# Turning a rounded numerical certificate into a proof: one C–H σ bond and one lone pair of the acetaldehyde enolate with its C2–H6 bond stretched to 1.35 Å

The acetaldehyde enolate (C₂H₃O⁻, SMILES C=C[O-], with its heavy atoms numbered from the left), with its C2–H6 bond stretched from 1.14 to 1.35 Å. We keep 4 electrons in 3 atom-centred combinations of RHF/cc-pVDZ orbitals, and freeze the other 20. They are 1 = p(O), 2 = sp(C2→H6), 3 = s(H6).

H = Σ h_pq E_pq + ½ Σ (pq|rs) (E_pq E_rs − δ_qr E_ps), where E_pq = a†_p↑ a_q↑ + a†_p↓ a_q↓. It is defined by these rounded integrals, in units of 10 millihartree, with h_pq = h_qp and (pq|rs) = (qp|rs) = (rs|pq). Any others are zero.
h11 = −146, h22 = −135, h33 = −114, h12 = 12, h13 = −1, h23 = −27
(11|11) = 76, (11|22) = 36, (11|33) = 23, (22|22) = 77, (22|33) = 43, (33|33) = 71
(12|12) = 1, (23|23) = 1
(11|13) = −1, (11|23) = −1, (22|12) = 2, (33|12) = 1, (33|13) = −1, (33|23) = 1

Proved bounds are rounded outwards, and the gaps between them come from the printed numbers. Means, estimates and other approximate numbers below are rounded one at a time, so a list of them can miss its exact total in the last digit, and one that shows as zero may just be small.

Let E be the lowest energy of 4 electrons with total spin 0. A numerical solver can find a sum of squares that nearly equals H − L, but its output is inexact, so it proves nothing as it stands. The aim is to repair it while giving up as little of L as possible. We keep very few digits here, so that the cost of each step shows.

## A trial state

H is small enough to diagonalize numerically, so we use the ground state and its energy to choose a short trial state, allowing up to nine configurations and 30 determinants in all. For an upper bound, mix these configurations, where |2↑↓⟩ means a†_1↑ a†_1↓ a†_2↑ a†_3↓ acting on the vacuum, and so on:
φ1 = |2↑↓⟩ − |2↓↑⟩
φ2 = |202⟩
φ3 = |220⟩
φ4 = |↑2↓⟩ − |↓2↑⟩
φ5 = |↑↓2⟩ − |↓↑2⟩
φ6 = |022⟩
The determinant |2↑↓⟩ has the energy −2·146 − 135 − 114 + 76 + 2·36 + 2·23 + 43 − 1 = −305. By the Slater–Condon rules, the lower triangle of ⟨φi|H + 305|φj⟩ is
φ1: 2
φ2: −56, 24
φ3: −58, 1, 38
φ4: −30, 0, −4, 62
φ5: 6, 28, 0, 54, 70
φ6: 0, 1, 0, −4, 32, 125
Take ψ = 50 φ1 + 44 φ2 + 34 φ3 + 15 φ4 − 15 φ5 + 3 φ6. Then ⟨ψ|H + 305|ψ⟩ = −436707 and ⟨ψ|ψ⟩ = 9001, so E ≤ −305 − 436707/9001 ≤ −353.51.

## The solver's answer

Let e_pqrs = E_pq E_rs − δ_qr E_ps, n_p = E_pp and T_pq = E_pq + E_qp, with numbers in place of subscripts, as in e1123, let N count the electrons, and let S² be the square of their total spin. P_pp = a_p↓ a_p↑ and P_pq = a_q↓ a_p↑ + a_p↓ a_q↑ remove singlet pairs. R_pq = (√2 a_q↑ a_p↑, a_q↓ a_p↑ + a_q↑ a_p↓, √2 a_q↓ a_p↓) removes a triplet pair. S_pq = ½ a_p† σ a_q, with σ the Pauli matrices, is a spin vector. Products of vectors are summed over their components. We give the solver a small penalty, refined over three runs, that favours using fewer operators. The solver says that H − L ≈ Σ G_XY X†Y + Z, with L = −353.53, where
Z = (N − 4)(−65.5 + 0.9 n1 + 39.7 n2 + 39.9 n3 + 1.1 T12 − 4.1 T13 − 0.1 T23) + 11.4 S²
vanishes on the states in question. G should be positive semidefinite, which would make the first part a sum of squares. It has these blocks, shown by their lower triangles.

Block 1:
P11†: 90.1
P22†: 2.7, 0.1
P33†: 6, 0.2, 0.4
P12†: −3.7, −0.1, −0.2, 0.2
P13†: 3.2, 0.1, 0.2, −0.1, 0.1
P23†: 3.6, 0.1, 0.2, −0.1, 0.1, 0.1

Block 2:
n1: 0.6
E12: 2.5, 11.8
E13: −0.4, 0, 15.4
E21: 0.1, −0.6, −0.8, 0.7
n2: 0.7, −0.4, 1.8, 2.2, 8.4
E23: −0.7, −1.4, −5.7, −1.3, −6.7, 6.7
E31: 0.2, −0.4, −0.6, 0.8, 2.6, −1.7, 0.9
E32: 1.2, 2.6, 2, 1.9, 8, −6.8, 2.4, 8.3
n3: −1.2, −1.5, −1.9, −2.5, −9.9, 8.1, −3, −9.9, 12

Block 3:
S11: 0
S12: 0, 0.2
S13: −0.1, 1.6, 17.7
S21: 0, 0.3, 2.6, 0.6
S22: 0, 0.4, 1.2, 0.7, 1.4
S23: 0.1, −1.4, −11.3, −2.4, −2.9, 10.5
S31: 0, 0.6, 3.1, 1, 1.6, −4.1, 2
S32: 0, 1.3, 4.3, 2.2, 4.6, −9.7, 5.3, 15.6
S33: 0, −1.2, −5.9, −2.1, −3.8, 9.1, −4.5, −12.7, 10.7

## What is wrong with it

First, the identity isn't exact. To find the error ε = H − L − Z − Σ G X†Y, put everything in normal order, using
P_pr†P_qs = e_pqrs + e_psrq, halved for each P with two equal indices
E_qp†E_rs = e_pqrs + δ_qr E_ps
S_qp†S_rs = ¾ δ_qr E_ps − ¼ e_pqrs − ½ e_psrq
The adjoints of P and R give the same two-electron terms, along with one-electron terms and constants from their commutators. An operator and its adjoint have the same mean in a real state, so we count them together. For example, here are a few coefficients in H, less those in Z and in each block that has them:
e1123: −2 + 0.2 + 0.2 − 1 + 2.65 = 0.05
e1133: 23 − 35.1 − 0.1 + 2.4 + 9.85 = 0.05
e1222: 4 − 2.2 + 0.2 − 3.6 + 1.65 = 0.05
e2332: 1 + 11.4 − 0.1 − 15 + 2.725 = 0.025
e3333: 35.5 − 31.35 − 0.2 − 12 + 8.025 = −0.025
Altogether,
ε = 0.13 − 0.1 E11 − 0.1 E13 + 0.05 E22 − 0.025 E33 + 0.05 e1113 − 0.1 e1122 + 0.05 e1123 + 0.05 e1133 − 0.05 e1212 − 0.1 e1221 + 0.05 e1222 − 0.15 e1223 − 0.05 e1233 − 0.15 e1313 − 0.1 e1322 + 0.1 e1323 − 0.075 e1331 + 0.1 e1332 − 0.05 e2222 − 0.05 e2223 − 0.05 e2233 − 0.15 e2323 + 0.025 e2332 − 0.025 e3333

Second, an optimal G has eigenvalues at zero, and rounding pushes some of them below it. The blocks' lowest eigenvalues, rounded down and checked exactly, are −0.113, −0.134 and −0.124.

## The crudest repair

The mean of each E is at most 2 in size, and that of each e at most 4. Adding up the sizes of the coefficients gives ε ≥ 0.13 − 2·0.275 − 4·1.525 = −6.52. A block whose lowest eigenvalue is −η is at least −η Σ X†X, and each X†X is at most its largest eigenvalue:
block 1: Σ X†X ≤ 1 + 1 + 1 + 2 + 2 + 2 = 9
block 2: Σ X†X ≤ 4 + 2 + 2 + 2 + 4 + 2 + 2 + 2 + 4 = 24
block 3: Σ X†X ≤ 0.75 + 1.5 + 1.5 + 1.5 + 0.75 + 1.5 + 1.5 + 1.5 + 0.75 = 11.25
So E ≥ −353.53 − 6.52 − 9·0.113 − 24·0.134 − 11.25·0.124 = −365.678.

## Using the number of pairs

That allows every term of ε to be as bad as the limits of 2 and 4 permit, all at once, although its mean in ψ is only about 0.09. A better way is to treat ε like a Hamiltonian. For a fixed number of particles it is a constant plus a sum over pairs, with its one-particle part shared among each particle's partners. So it is at least that constant, plus the number of singlet pairs times the lowest singlet eigenvalue of that two-particle matrix, and the same for triplets. Here the electrons form 3 singlet and 3 triplet pairs, and the 2 holes 1 and 0. With the eigenvalues rounded down,
by electrons, ε ≥ 0.13 − 3·0.356 − 3·0.098 = −1.232
by holes, ε ≥ −0.27 − 0.278 = −0.548

The same method applies to the sum of the terms −η Σ X†X, whose mean in ψ is about −2.17. By electrons, it is at least −1.017 − 3·0.536 + 3·0.102 = −2.319. By holes, it is at least −1.608 − 0.598 = −2.206. So E ≥ −353.53 − 0.548 − 2.206 = −356.284.

## Letting the pair blocks absorb the errors

An error only matters in the directions where G is nearly zero. Elsewhere G can absorb it for nothing. The blocks of P and R are themselves a two-particle matrix for electrons, and those of their adjoints are one for holes. So add ε, and the terms −η Σ X†X of all the other blocks, to one of these before taking its lowest eigenvalues.
With block 1, by holes, the sum is at least −1.878 − 0.506 = −2.384.
So E ≥ −353.53 − 2.384 = −355.914.

## Raising only the cheap diagonal entries

Adding η to every diagonal entry of a block costs η times the mean of Σ X†X. It may be cheaper to raise only the entries that its negative directions need, and among those to prefer an X†X with a small mean in ψ.
In block 2 the means are about 3.70, 0.15, 0.15, 1.09, 1.32, 1.59, 0.91, 1.42 and 1.67. Adding 1.77 for E12, 0.14 for E21, 0.01 for n2, 0.17 for E23, 0.05 for E31, 0.14 for E32 and 0.02 for n3 makes it positive.
In block 3 the means are about 0.07, 0.04, 0.04, 0.74, 0.45, 0.36, 0.61, 0.23 and 0.45. Adding 0.06 for S11, 0.12 for S12, 0.48 for S13, 0.02 for S21, 0.11 for S22, 0.05 for S31 and 0.2 for S32 makes it positive.
With these in place of the terms in η, the sum by holes is at least −0.39 − 4.252 = −4.642. So E ≥ −353.53 − 4.642 = −358.172.

## Writing out the squares instead

Another way to make a block positive is to write it as explicit squares. Complete the square on its largest diagonal entry, round the coefficients, and repeat until only rounding errors are left. Squares are positive however they are rounded, and what is left of the block joins ε.
block 2: 15.4|E13 − 0.03 n1 − 0.05 E21 + 0.12 n2 − 0.37 E23 − 0.04 E31 + 0.13 E32 − 0.12 n3|² + 11.8|E12 + 0.21 n1 − 0.05 E21 − 0.03 n2 − 0.12 E23 − 0.03 E31 + 0.22 E32 − 0.13 n3|² + 11.6|n3 − 0.08 n1 − 0.23 E21 − 0.84 n2 + 0.62 E23 − 0.27 E31 − 0.81 E32|²
block 3: 17.7|S13 − 0.01 S11 + 0.09 S12 + 0.15 S21 + 0.07 S22 − 0.64 S23 + 0.18 S31 + 0.24 S32 − 0.33 S33|² + 14.6|S32 + 0.06 S12 + 0.11 S21 + 0.3 S22 − 0.48 S23 + 0.31 S31 − 0.77 S33|²
With no terms in η, the sum by holes is then at least 0.0596 − 0.4 = −0.3404. So E ≥ −353.53 − 0.3404 = −353.8704.

## What each repair costs

| repair | loss from L, in millihartree |
| --- | --- |
| adding up the sizes | 121 |
| counting pairs | 27.5 |
| absorbing the errors | 23.8 |
| raising only the cheap entries | 46.4 |
| writing out the squares | 3.40 |

## Result

So, rounding outwards, −353.88 ≤ E ≤ −353.51 is proved for this Hamiltonian. The window is 0.37 wide (about 3.7 millihartree). Diagonalizing in floating point gives E ≈ −353.52, which isn't part of the proof.

# The same method for 4 electrons in 3 orbitals of the acetaldehyde enolate with its C2–H6 bond stretched to 1.95 Å

The acetaldehyde enolate (C₂H₃O⁻, SMILES C=C[O-], with its heavy atoms numbered from the left), with its C2–H6 bond stretched from 1.14 to 1.95 Å. Bond lengths in Å: C2–O 1.26. We keep 4 electrons in 3 atom-centred combinations of RHF/cc-pVDZ orbitals, and freeze the other 20. They are 1 = sp(C2), 2 = p(O), 3 = s(H6).

H = Σ h_pq E_pq + ½ Σ (pq|rs) (E_pq E_rs − δ_qr E_ps), where E_pq = a†_p↑ a_q↑ + a†_p↓ a_q↓. It is defined by these rounded integrals, in units of 10 millihartree, with h_pq = h_qp and (pq|rs) = (qp|rs) = (rs|pq). Any others are zero.
h11 = −115, h22 = −138, h33 = −98, h12 = 15, h13 = −12, h23 = −1
(11|11) = 68, (11|22) = 35, (11|33) = 31, (22|22) = 78, (22|33) = 20, (33|33) = 58
(12|12) = 1, (13|13) = 1
(11|12) = 1, (11|13) = −2, (22|13) = −1, (22|23) = −1, (33|12) = 1, (33|23) = −1

Let E be the lowest energy of 4 electrons with total spin 0.

## A trial state

H is small enough to diagonalize numerically, so we use the ground state and its energy to choose a short trial state, allowing up to nine configurations and 30 determinants in all. For an upper bound, mix these configurations, where |↑2↓⟩ means a†_1↑ a†_2↑ a†_2↓ a†_3↓ acting on the vacuum, and so on:
φ1 = |↑2↓⟩ − |↓2↑⟩
φ2 = |022⟩
φ3 = |↑↓2⟩ − |↓↑2⟩
φ4 = |2↑↓⟩ − |2↓↑⟩
φ5 = |220⟩
φ6 = |202⟩
The determinant |↑2↓⟩ has the energy −115 − 2·138 − 98 + 78 + 2·35 + 31 + 2·20 − 1 = −271. By the Slater–Condon rules, the lower triangle of ⟨φi|H + 271|φj⟩ is
φ1: 2
φ2: −28, 15
φ3: 6, 34, 34
φ4: −34, 0, 30, 46
φ5: −32, 1, 0, −4, 49
φ6: 0, 1, 36, −4, 0, 93
Take ψ = 46 φ1 + 50 φ2 − 31 φ3 + 24 φ4 + 19 φ5 + 9 φ6. Then ⟨ψ|H + 271|ψ⟩ = −323500 and ⟨ψ|ψ⟩ = 10248, so E ≤ −271 − 323500/10248 ≤ −302.56.

## The solver's answer

The solver says that H − L ≈ Σ G_XY X†Y + Z, with L = −302.57, where
Z = (N − 4)(−60.4 + 28.5 n1 + 15.1 n2 + 22.7 n3 + 0.5 T12 − 3.6 T13 − 8 T23) + S²
vanishes on the states in question. G should be positive semidefinite, which would make the first part a sum of squares. It has these blocks, shown by their lower triangles.

Block 1:
P11†: 0
P22†: 1.4, 47.1
P33†: 0.6, 22.1, 10.4
P12†: 0, −1.4, −0.6, 0
P13†: 0.1, 5.2, 2.4, −0.2, 0.6
P23†: 0.2, 7.6, 3.6, −0.2, 0.8, 1.2

Block 2:
n1: 6.6
E12: 2.9, 1.6
E13: −3.6, −1, 3
E21: −3, −1.1, 1.9, 2.5
n2: −2, −0.5, 1.7, 1.6, 1.2
E23: 3.4, 0, −4.3, −2.5, −2.6, 7.7
E31: 5.1, 2.3, −2.7, −1.5, −1.1, 2, 4.5
E32: 2.9, 1.9, −0.6, −0.9, −0.2, −1, 2.5, 2.3
n3: −4.5, −2.3, 1.9, 1.3, 0.8, −0.8, −4, −2.7, 3.7

Block 3:
S11: 0.5
S12: −0.9, 1.9
S13: 1.3, −3.2, 5.5
S21: 0, −1.3, 3.1, 6
S22: 0.2, −0.5, 0.9, 0.7, 0.2
S23: −2.6, 7, −12.4, −8.8, −2.2, 28.8
S31: −1.3, 2.8, −3.8, 1.6, −0.2, 7.3, 16.3
S32: −1.8, 4, −6.3, −1.2, −0.8, 13.4, 11.8, 11.3
S33: 0.6, −1.4, 2, −0.2, 0.2, −4.1, −6.3, −5, 2.5

## What is wrong with it

First, the identity isn't exact.
For example, here are a few coefficients in H, less those in Z and in each block that has them:
e1122: 35 − 43.1 + 4 + 4.05 = −0.05
e1133: 31 − 50.7 − 0.6 + 9 + 11.2 = −0.1
e1322: −2 + 7.2 + 0.4 − 1.2 − 4.45 = −0.05
e2233: 20 − 37.3 − 1.2 − 1.6 + 20.15 = 0.05
e2333: −2 + 16 − 7.2 + 7 − 13.65 = 0.15
Altogether,
ε = −0.13 + 0.05 E11 + 0.4 E12 − 0.1 E13 + 0.1 E22 + 0.2 E23 − 0.05 E33 + 0.025 e1111 − 0.15 e1112 − 0.05 e1122 − 0.1 e1133 − 0.15 e1212 + 0.05 e1213 + 0.075 e1221 − 0.1 e1222 − 0.1 e1223 + 0.2 e1231 + 0.1 e1232 + 0.1 e1313 − 0.05 e1322 − 0.1 e1323 − 0.05 e1331 + 0.1 e1332 + 0.15 e1333 + 0.05 e2222 − 0.1 e2223 + 0.05 e2233 + 0.025 e2332 + 0.15 e2333 + 0.025 e3333

Second, an optimal G has eigenvalues at zero, and rounding pushes some of them below it. The blocks' lowest eigenvalues, rounded down and checked exactly, are −0.126, −0.117 and −0.086.

## The crudest repair

Adding up the sizes of the coefficients gives ε ≥ −0.13 − 2·0.9 − 4·2.05 = −10.13. A block whose lowest eigenvalue is −η is at least −η Σ X†X, and each X†X is at most its largest eigenvalue:
block 1: Σ X†X ≤ 1 + 1 + 1 + 2 + 2 + 2 = 9
block 2: Σ X†X ≤ 4 + 2 + 2 + 2 + 4 + 2 + 2 + 2 + 4 = 24
block 3: Σ X†X ≤ 0.75 + 1.5 + 1.5 + 1.5 + 0.75 + 1.5 + 1.5 + 1.5 + 0.75 = 11.25
So E ≥ −302.57 − 10.13 − 9·0.126 − 24·0.117 − 11.25·0.086 = −317.6095.

## Using the number of pairs

That allows every term of ε to be as bad as the limits of 2 and 4 permit, all at once, although its mean in ψ is only about −0.10. A better way is to treat ε like a Hamiltonian. Here the electrons form 3 singlet and 3 triplet pairs, and the 2 holes 1 and 0. With the eigenvalues rounded down,
by electrons, ε ≥ −0.13 − 3·0.287 − 3·0.131 = −1.384
by holes, ε ≥ −0.23 − 0.265 = −0.495

The same method applies to the sum of the terms −η Σ X†X, whose mean in ψ is about −1.88. By electrons, it is at least −1.134 − 3·0.468 + 3·0.166 = −2.04. By holes, it is at least −1.404 − 0.51 = −1.914. So E ≥ −302.57 − 0.495 − 1.914 = −304.979.

## Letting the pair blocks absorb the errors

The blocks of P and R are themselves a two-particle matrix for electrons, and those of their adjoints are one for holes. So add ε, and the terms −η Σ X†X of all the other blocks, to one of these before taking its lowest eigenvalues.
With block 1, by holes, the sum is at least −1.634 − 0.35 = −1.984.
So E ≥ −302.57 − 1.984 = −304.554.

## Raising only the cheap diagonal entries

In block 2 the means are about 1.22, 1.28, 1.50, 0.50, 3.07, 0.43, 1.01, 0.71 and 2.28. Adding 0.01 for n1, 0.12 for E12, 0.12 for E13, 0.28 for E21, 0.02 for n2, 0.26 for E31, 0.25 for E32 and 0.04 for n3 makes it positive.
In block 3 the means are about 0.45, 0.68, 0.51, 0.10, 0.22, 0.15, 0.14, 0.36 and 0.39. Adding 0.08 for S11, 0.11 for S12, 0.09 for S22, 0.04 for S23, 0.12 for S32 and 0.07 for S33 makes it positive.
With these in place of the terms in η, the sum by holes is at least −0.51 − 1.121 = −1.631. So E ≥ −302.57 − 1.631 = −304.201.

## Writing out the squares instead

block 2: 7.7|E23 + 0.44 n1 − 0.56 E13 − 0.32 E21 − 0.34 n2 + 0.26 E31 − 0.13 E32 − 0.1 n3|² + 5.11|n1 + 0.57 E12 − 0.33 E13 − 0.37 E21 − 0.17 n2 + 0.83 E31 + 0.65 E32 − 0.81 n3|² + 1.01|E21 − 0.02 E12 − 0.1 E13 + 0.44 n2 + 0.7 E31 + 0.01 E32 − 0.47 n3|²
block 3: 28.8|S23 − 0.09 S11 + 0.24 S12 − 0.43 S13 − 0.31 S21 − 0.08 S22 + 0.25 S31 + 0.47 S32 − 0.14 S33|² + 14.5|S31 − 0.04 S11 + 0.07 S12 − 0.05 S13 + 0.26 S21 + 0.03 S22 + 0.58 S32 − 0.36 S33|² + 2.25|S21 − 0.29 S11 + 0.26 S12 − 0.24 S13 − 0.06 S22 + 0.36 S32 − 0.04 S33|²
With no terms in η, the sum by holes is then at least 0.158188 − 0.901 = −0.742812. So E ≥ −302.57 − 0.742812 = −303.312812.

## What each repair costs

| repair | loss from L, in millihartree |
| --- | --- |
| adding up the sizes | 150 |
| counting pairs | 24.1 |
| absorbing the errors | 19.8 |
| raising only the cheap entries | 16.3 |
| writing out the squares | 7.43 |

## Result

So, rounding outwards, −303.32 ≤ E ≤ −302.56 is proved for this Hamiltonian. The window is 0.76 wide (about 7.6 millihartree). Diagonalizing in floating point gives E ≈ −302.57, which isn't part of the proof.

# The same method for 4 electrons in 3 orbitals of the acetaldehyde enolate with its C2–H6 bond stretched to 2.90 Å

The acetaldehyde enolate (C₂H₃O⁻, SMILES C=C[O-], with its heavy atoms numbered from the left), with its C2–H6 bond stretched from 1.14 to 2.90 Å. Bond lengths in Å: C2–O 1.26. We keep 4 electrons in 3 atom-centred combinations of RHF/cc-pVDZ orbitals, and freeze the other 20. They are 1 = sp(C2), 2 = p(O), 3 = s(H6).

H = Σ h_pq E_pq + ½ Σ (pq|rs) (E_pq E_rs − δ_qr E_ps), where E_pq = a†_p↑ a_q↑ + a†_p↓ a_q↓. It is defined by these rounded integrals, in units of 10 millihartree, with h_pq = h_qp and (pq|rs) = (qp|rs) = (rs|pq). Any others are zero.
h11 = −102, h22 = −128, h33 = −83, h12 = 15, h13 = −3, h23 = −1
(11|11) = 65, (11|22) = 36, (11|33) = 22, (22|22) = 80, (22|33) = 15, (33|33) = 51
(12|12) = 1
(11|12) = 1, (11|13) = −2, (22|12) = 1, (22|13) = −1, (22|23) = −1, (33|23) = −1

Let E be the lowest energy of 4 electrons with total spin 0.

## A trial state

H is small enough to diagonalize numerically, so we use the ground state and its energy to choose a short trial state, allowing up to nine configurations and 30 determinants in all. For an upper bound, mix these configurations, where |↑↓2⟩ means a†_1↑ a†_2↓ a†_3↑ a†_3↓ acting on the vacuum, and so on:
φ1 = |↑↓2⟩ − |↓↑2⟩
φ2 = |022⟩
φ3 = |202⟩
φ4 = |↑2↓⟩ − |↓2↑⟩
φ5 = |2↑↓⟩ − |2↓↑⟩
φ6 = |220⟩
The determinant |↑↓2⟩ has the energy −102 − 128 − 2·83 + 51 + 36 + 2·22 + 2·15 = −235. By the Slater–Condon rules, the lower triangle of ⟨φi|H + 235|φj⟩ is
φ1: 2
φ2: 32, 4
φ3: 32, 1, 69
φ4: 6, −10, 0, −6
φ5: 12, 0, −4, −34, 30
φ6: 0, 0, 0, −14, −4, 62
Take ψ = 42 φ1 − 50 φ2 − 14 φ3 − 29 φ4 − 18 φ5 − 5 φ6. Then ⟨ψ|H + 235|ψ⟩ = −241408 and ⟨ψ|ψ⟩ = 8579, so E ≤ −235 − 241408/8579 ≤ −263.13.

## The solver's answer

The solver says that H − L ≈ Σ G_XY X†Y + Z, with L = −263.14, where
Z = (N − 4)(−43.2 + 31.6 n1 + 27 n2 − 6.2 n3 − 0.9 T12 − 5 T13 − 5.4 T23) + 1.2 S²
vanishes on the states in question. G should be positive semidefinite, which would make the first part a sum of squares. It has these blocks, shown by their lower triangles.

Block 1:
P11†: 0.3
P22†: 2.4, 20
P33†: 1.6, 7.4, 64.6
P12†: −0.1, −0.6, −0.3, 0
P13†: 0.4, 3, 5, −0.1, 0.7
P23†: 0.8, 5.9, 5.6, −0.2, 1.1, 2

Block 2:
n1: 6.2
E12: 2.8, 1.4
E13: −2, −0.8, 0.7
E21: −6.7, −3, 2.1, 7.1
n2: −5.1, −2.2, 1.7, 5.5, 4.3
E23: 2.9, 1.1, −1.1, −3.1, −2.5, 1.6
E31: 1.2, 0.5, −0.4, −1.3, −1, 0.6, 0.2
E32: 2.6, 1.5, −0.5, −2.8, −1.8, 0.7, 0.5, 2.1
n3: −1.1, −0.6, 0.3, 1.2, 0.9, −0.4, −0.2, −0.7, 0.3

Block 3:
S11: 6.1
S12: 0.1, 0.7
S13: −1.2, −0.7, 1
S21: −7.9, −3.1, 4.5, 22.2
S22: 0.6, −0.5, 0.4, 1.5, 0.5
S23: 0.1, 2.1, −2.1, −8.9, −1.6, 6.3
S31: −3.3, 0.1, 0.5, 3.6, −0.4, 0.4, 1.8
S32: −6, 1.9, −0.8, −0.3, −2.1, 5.8, 3.6, 11.5
S33: −0.2, 0, 0, 0.3, 0, 0, 0.1, 0.2, 0

## What is wrong with it

First, the identity isn't exact.
For example, here are a few coefficients in H, less those in Z and in each block that has them:
e1112: 2 + 1.8 + 0.2 + 7.8 − 11.7 = 0.1
e1113: −4 + 10 − 0.8 + 1.6 − 6.75 = 0.05
e1222: 2 + 1.8 + 1.2 − 6.6 + 1.5 = −0.1
e1233: 1.8 − 2.2 − 1.2 + 1.65 = 0.05
e2222: 40 − 26.1 − 10 − 4.3 + 0.375 = −0.025
Altogether,
ε = 0.04 + 0.025 E11 − 0.025 E22 − 0.45 E23 − 0.075 E33 + 0.025 e1111 + 0.1 e1112 + 0.05 e1113 − 0.05 e1122 − 0.05 e1123 − 0.05 e1212 + 0.1 e1213 + 0.025 e1221 − 0.1 e1222 + 0.1 e1223 − 0.05 e1231 + 0.1 e1232 + 0.05 e1233 − 0.05 e1313 − 0.2 e1323 + 0.1 e1331 + 0.05 e1332 − 0.05 e1333 − 0.025 e2222 + 0.05 e2223 − 0.1 e2233 − 0.1 e2323 − 0.05 e2332 + 0.1 e2333

Second, an optimal G has eigenvalues at zero, and rounding pushes some of them below it. The blocks' lowest eigenvalues, rounded down and checked exactly, are −0.041, −0.09 and −0.142.

## The crudest repair

Adding up the sizes of the coefficients gives ε ≥ 0.04 − 2·0.575 − 4·1.725 = −8.01. A block whose lowest eigenvalue is −η is at least −η Σ X†X, and each X†X is at most its largest eigenvalue:
block 1: Σ X†X ≤ 1 + 1 + 1 + 2 + 2 + 2 = 9
block 2: Σ X†X ≤ 4 + 2 + 2 + 2 + 4 + 2 + 2 + 2 + 4 = 24
block 3: Σ X†X ≤ 0.75 + 1.5 + 1.5 + 1.5 + 0.75 + 1.5 + 1.5 + 1.5 + 0.75 = 11.25
So E ≥ −263.14 − 8.01 − 9·0.041 − 24·0.09 − 11.25·0.142 = −275.2765.

## Using the number of pairs

That allows every term of ε to be as bad as the limits of 2 and 4 permit, all at once, although its mean in ψ is only about −0.63. A better way is to treat ε like a Hamiltonian. Here the electrons form 3 singlet and 3 triplet pairs, and the 2 holes 1 and 0. With the eigenvalues rounded down,
by electrons, ε ≥ 0.04 − 3·0.275 − 3·0.184 = −1.337
by holes, ε ≥ −0.86 − 0.01 = −0.87

The same method applies to the sum of the terms −η Σ X†X, whose mean in ψ is about −1.57. By electrons, it is at least −0.369 − 3·0.36 − 3·0.06 = −1.629. By holes, it is at least −1.08 − 0.508 = −1.588. So E ≥ −263.14 − 0.87 − 1.588 = −265.598.

## Letting the pair blocks absorb the errors

The blocks of P and R are themselves a two-particle matrix for electrons, and those of their adjoints are one for holes. So add ε, and the terms −η Σ X†X of all the other blocks, to one of these before taking its lowest eigenvalues.
With block 1, by holes, the sum is at least −1.94 − 0.265 = −2.205.
So E ≥ −263.14 − 2.205 = −265.345.

## Raising only the cheap diagonal entries

In block 2 the means are about 1.01, 1.60, 1.39, 0.94, 2.45, 0.61, 0.47, 0.35 and 3.17. Adding 0.08 for n1, 0.01 for E12, 0.09 for E13, 0.13 for E21, 0.03 for n2, 0.06 for E23, 0.09 for E31, 0.25 for E32 and 0.02 for n3 makes it positive.
In block 3 the means are about 0.46, 0.58, 0.75, 0.09, 0.37, 0.34, 0.06, 0.15 and 0.20. Adding 0.09 for S12, 0.02 for S13, 0.69 for S21, 0.04 for S22, 0.07 for S31, 0.17 for S32 and 0.09 for S33 makes it positive.
With these in place of the terms in η, the sum by holes is at least −1.38 − 0.956 = −2.336. So E ≥ −263.14 − 2.336 = −265.476.

## Writing out the squares instead

block 2: 7.1|E21 − 0.94 n1 − 0.42 E12 + 0.3 E13 + 0.77 n2 − 0.44 E23 − 0.18 E31 − 0.39 E32 + 0.17 n3|² + 1.02|E32 + 0.33 E12 + 0.32 E13 + 0.33 n2 − 0.51 E23 − 0.22 n3|²
block 3: 22.2|S21 − 0.36 S11 − 0.14 S12 + 0.2 S13 + 0.07 S22 − 0.4 S23 + 0.16 S31 − 0.01 S32 + 0.01 S33|² + 11.5|S32 − 0.53 S11 + 0.16 S12 − 0.07 S13 − 0.18 S22 + 0.5 S23 + 0.32 S31 + 0.02 S33|²
With no terms in η, the sum by holes is then at least −0.109368 − 0.367 = −0.476368. So E ≥ −263.14 − 0.476368 = −263.616368.

## What each repair costs

| repair | loss from L, in millihartree |
| --- | --- |
| adding up the sizes | 121 |
| counting pairs | 24.6 |
| absorbing the errors | 22.1 |
| raising only the cheap entries | 23.4 |
| writing out the squares | 4.76 |

## Result

So, rounding outwards, −263.62 ≤ E ≤ −263.13 is proved for this Hamiltonian. The window is 0.49 wide (about 4.9 millihartree). Diagonalizing in floating point gives E ≈ −263.14, which isn't part of the proof.